Exactly solvable pieces for the spin-2 Heisenberg model on the frustrated bilayer honeycomb lattice, J = (1/2, 2/3, 1)

Spins 2 sit on the infinite frustrated bilayer honeycomb lattice. Its 2D cell has four sites (A1 to A4), and A4(−1,0) is A4 shifted by (−1,0) cells. Each cell's 14 bonds form three symmetry classes:
class 1, J₁ = 1/2: A1–A4, A1–A4(−1,0), A1–A4(0,−1), A2–A3, A2–A3(1,0), A2–A3(0,1) (in a layer, making separate nets)
class 2, J₂ = 2/3: A1–A3, A2–A4 (rungs, making dimers)
class 3, J₃ = 1: A1–A2, A1–A2(−1,0), A1–A2(0,−1), A3–A4, A3–A4(−1,0), A3–A4(0,−1) (diagonals between the layers, making separate nets)
H = Σ J Sᵢ·Sⱼ counts each bond once, with ħ = 1. Bound the ground-state energy per site, e.

Decimal bounds are rounded outwards (lower ones down, upper ones up). Gaps and percentages come from the printed numbers.

Let cₖ be the mean of ⟨S·S⟩ over class k. The classes have 3/2, 1/2 and 3/2 bonds per site, so e = (3/4)c₁ + (1/3)c₂ + (3/2)c₃. An operator inequality on a small piece, averaged over its symmetry copies, constrains c₁, c₂ and c₃ in any state. Minimizing e under such constraints gives a lower bound. A piece's sites are numbered as listed, and a sum of spins shares its letter with its quantum number.

Single bonds allow −6 ≤ c₁, c₂, c₃ ≤ 4, so e ≥ −31/2, with the optimum c = (−6, −6, −6).

Stars.
(a) On the four-arm star {A1, A2, A3, A2(−1,0), A2(0,−1)}, K = S₂+S₃+S₄+S₅ and T = S₁+K give S₁·K = (1/2)T(T+1) − (1/2)K(K+1) − 3, with minimum −18 at (K, T) = (8, 6) (next −16 at (7, 5), then −14 at (6, 4)). Its bonds 1–3 (class 2) and 1–2, 1–4, 1–5 (class 3) give c₂ + 3c₃ ≥ −18, which the last optimum's −24 violates.
(b) On the six-arm star {A1, A2, A4, A2(−1,0), A2(0,−1), A4(−1,0), A4(0,−1)}, K = S₂+…+S₇ and T = S₁+K give S₁·K = (1/2)T(T+1) − (1/2)K(K+1) − 3, with minimum −26 at (K, T) = (12, 10) (next −24 at (11, 9), then −22 at (10, 8)). Its bonds 1–3, 1–6, 1–7 (class 1) and 1–2, 1–4, 1–5 (class 3) give 3c₁ + 3c₃ ≥ −26, which the last optimum's −36 violates.
(c) On the seven-arm star {A1, A2, A3, A4, A2(−1,0), A2(0,−1), A4(−1,0), A4(0,−1)}, K = S₂+…+S₈ and T = S₁+K give S₁·K = (1/2)T(T+1) − (1/2)K(K+1) − 3, with minimum −30 at (K, T) = (14, 12) (next −28 at (13, 11), then −26 at (12, 10)). Its bonds 1–4, 1–7, 1–8 (class 1), 1–3 (class 2) and 1–2, 1–5, 1–6 (class 3) give 3c₁ + c₂ + 3c₃ ≥ −30, which the last optimum's −42 violates.
By (a), (b) and (c), e = (1/4)(c₂ + 3c₃) + (1/6)(3c₁ + 3c₃) + (1/12)(3c₁ + c₂ + 3c₃) ≥ −9/2 − 13/3 − 5/2 = −34/3, now at c = (−4, −4, −14/3).

Simplices.
(d) On the tetrahedron {A1, A2, A3, A4}, T = S₁+S₂+S₃+S₄ gives S₁·S₂ + S₁·S₃ + S₁·S₄ + S₂·S₃ + S₂·S₄ + S₃·S₄ = (1/2)T(T+1) − 12, with minimum −12 at T = 0 (next −11 at 1, then −9 at 2). Its bonds 1–4, 2–3 (class 1), 1–3, 2–4 (class 2) and 1–2, 3–4 (class 3) give 2c₁ + 2c₂ + 2c₃ ≥ −12, which the last optimum's −76/3 violates.
The new optimum also rests on a piece of an earlier kind.
(e) On the three-arm star {A1, A2, A2(−1,0), A2(0,−1)}, K = S₂+S₃+S₄ and T = S₁+K give S₁·K = (1/2)T(T+1) − (1/2)K(K+1) − 3, with minimum −14 at (K, T) = (6, 4) (next −12 at (5, 3), then −10 at (4, 2)). Its three bonds of class 3 give 3c₃ ≥ −14, which the last optimum's −14 just meets.
By (e), (b) and (d), e = (1/4)(3c₃) + (5/36)(3c₁ + 3c₃) + (1/6)(2c₁ + 2c₂ + 2c₃) ≥ −7/2 − 65/18 − 2 = −82/9, now at c = (−4, 8/3, −14/3).

Complete multipartite pieces gain nothing, as c = (−4, 8/3, −14/3) still satisfies all 3 inequalities kept for these pieces, which aren't listed here.

Pieces with weighted inner bonds.
(f) On the 5-site piece {A1, A2(−1,0), A2(0,−1), A2, A4}, K = S₄+S₅, L = S₂+S₃+K and T = S₁+L give 2S₁·L + S₄·S₅ = T(T+1) − L(L+1) + (1/2)K(K+1) − 12, with minimum −32 at (K, L, T) = (3, 7, 5) and (4, 8, 6) (next −31 at (2, 6, 4)). Its bonds 1–5 (class 1), 4–5 (class 2) and 1–2, 1–3, 1–4 (class 3), counted with their weights, give 2c₁ + c₂ + 6c₃ ≥ −32, which the last optimum's −100/3 violates.
(g) On the three-triangle windmill {A1, A2, A4, A2(−1,0), A4(−1,0), A2(0,−1), A4(0,−1)}, K = S₂+S₃, L = S₄+S₅, M = S₆+S₇, N = K+L+M and T = S₁+N give 2S₁·N + S₆·S₇ + S₄·S₅ + S₂·S₃ = T(T+1) − N(N+1) + (1/2)M(M+1) + (1/2)L(L+1) + (1/2)K(K+1) − 24, with minimum −40 at (K, L, M, N, T) = (3, 3, 3, 9, 7), (3, 3, 4, 10, 8), (3, 4, 4, 11, 9) and (4, 4, 4, 12, 10) (next −39), up to swapping like groups of sites. Its bonds 1–3, 1–5, 1–7 (class 1), 2–3, 4–5, 6–7 (class 2) and 1–2, 1–4, 1–6 (class 3), counted with their weights, give 6c₁ + 3c₂ + 6c₃ ≥ −40, which the last optimum's −44 violates.
By (b), (f) and (g), e = (1/36)(3c₁ + 3c₃) + (3/16)(2c₁ + c₂ + 6c₃) + (7/144)(6c₁ + 3c₂ + 6c₃) ≥ −13/18 − 6 − 35/18 = −26/3, now at c = (−4, 4, −14/3).

Trial states give upper bounds.
Put A2 and A4 down and A1 and A3 up in every cell. Then 6 of 6, 0 of 2 and 6 of 6 bonds are antiparallel, so c = (−4, 4, −4) and e ≤ −23/3 < −7.6666.
On each antiparallel bond of class 3, with i up and j down, now apply exp(−2iθ SˣᵢSʸⱼ), and write s = sin θ, u = cos θ. These gates commute, and a partner of spin S shortens a site's mean spin by u^(2S). Summing 2S over a site's partners gives m = 12. With g = uᵐ⁻¹, a gated bond's ⟨S·S⟩ is multiplied by gᵢgⱼ + s(gᵢ + gⱼ), and any other's by u^(2S) for each partner that its ends don't share:
  c₁ = −4u²⁴
  c₂ = 4u²⁴
  c₃ = −4u²² − 8su¹¹
At s = 0.07, c ≈ (−3.77104, 3.77104, −4.33468) and e ≤ −8.0732.

Each row keeps the pieces above it, except in the last column. Gaps run from the exact fractions above to the −8.0732 of the gated state, relative to its magnitude.
pieces added | inequalities kept for these pieces (the strongest for each left side) | e ≥ | gap | e ≥ from these and single bonds
single bonds | 6 | −15.5000 | 92% | −15.5000
stars | 17 | −11.3334 | 40% | −11.3334
simplices | 1 | −9.1112 | 13% | −10.6667
complete multipartite pieces | 3 | −9.1112 | 13% | −12.3334
pieces with weighted inner bonds | 330 | −8.6667 | 7.4% | −8.6667
The last column also rests on:
  2c₂ + 2c₃ ≥ −20, from equal weights on the square {A1, A4, A2, A3} (opposite corners first)
  6c₁ + 6c₃ ≥ −52, from equal weights on the complete bipartite graph of 2 + 6 sites {A1, A3, A2, A4, A2(−1,0), A2(0,−1), A4(−1,0), A4(0,−1)}
  for simplices, e = (5/12)(−c₂) + (3/4)c₃ + (3/8)(2c₁ + 2c₂ + 2c₃) ≥ −5/3 − 9/2 − 9/2 = −32/3
  for complete multipartite pieces, e = (5/12)c₃ + (1/6)(2c₂ + 2c₃) + (1/8)(6c₁ + 6c₃) ≥ −5/2 − 10/3 − 13/2 = −37/3
  for pieces with weighted inner bonds, e = (1/24)(−c₂) + (3/16)(2c₁ + c₂ + 6c₃) + (1/16)(6c₁ + 3c₂ + 6c₃) ≥ −1/6 − 6 − 5/2 = −26/3
Of the inequalities kept in all rows together, 342 aren't printed above, as no bound in the table needs them.

So −8.6667 ≤ e ≤ −8.0732. The gated state leaves slack 1.6828 in (b), 2.2209 in (f) and 2.6788 in (g). Multiplied by 1/36, 3/16 and 7/144, that is 8%, 70% and 22% of the gap of 0.5935. With e ≤ −8.0732, single bonds and the lettered inequalities force −4.792 ≤ c₁ ≤ −1.509; c₂ ≥ 0.175; −4.667 ≤ c₃ ≤ −3.875.

Varying J₁ alone also uses:
  3c₁ + c₃ ≥ −18, from equal weights on the four-arm star {A1, A2, A4, A4(−1,0), A4(0,−1)}
  3c₁ + 3c₂ + 9c₃ ≥ −45, from weights 3 (1–2, 1–3, 1–4, 1–5) and 1 (2–3, 2–4, 2–5) on the 5-site piece {A1, A3, A2, A2(−1,0), A2(0,−1)}
  3c₁ + 4c₂ + 12c₃ ≥ −60, from weights 4 (1–2, 1–3, 1–4, 1–5) and 1 (2–3, 2–4, 2–5) on the 5-site piece {A1, A3, A2, A2(−1,0), A2(0,−1)}
  6c₁ + 7c₂ + 21c₃ ≥ −104, from weights 7 (1–2, 1–3, 1–4, 1–5) and 2 (2–3, 2–4, 2–5) on the 5-site piece {A1, A3, A2, A2(−1,0), A2(0,−1)}
  6c₁ + 4c₂ + 6c₃ ≥ −36, from weights 1 (1–2, 1–3, 1–4, 1–5, 1–6, 1–7, 1–8, 2–3, 2–4, 2–5, 2–6, 2–7, 2–8, 3–4, 5–6, 7–8) on the 8-site piece {A1, A3, A2, A4, A2(−1,0), A4(−1,0), A2(0,−1), A4(0,−1)}
The bound is then a broken line:
J₁ | optimal c | e ≥
0 to 1/6 | (4, −4, −14/3) | −25/3 + 6J₁
1/6 to 4/21 | (4/3, −2, −14/3) | −23/3 + 2J₁
4/21 to 2/9 | (−1, 0, −14/3) | −7 − (3/2)J₁
2/9 to 1/3 | (−2, 1, −14/3) | −20/3 − 3J₁
1/3 to 1 | (−4, 4, −14/3) | −17/3 − 6J₁
1 to 2 | (−14/3, 4, −4) | −14/3 − 7J₁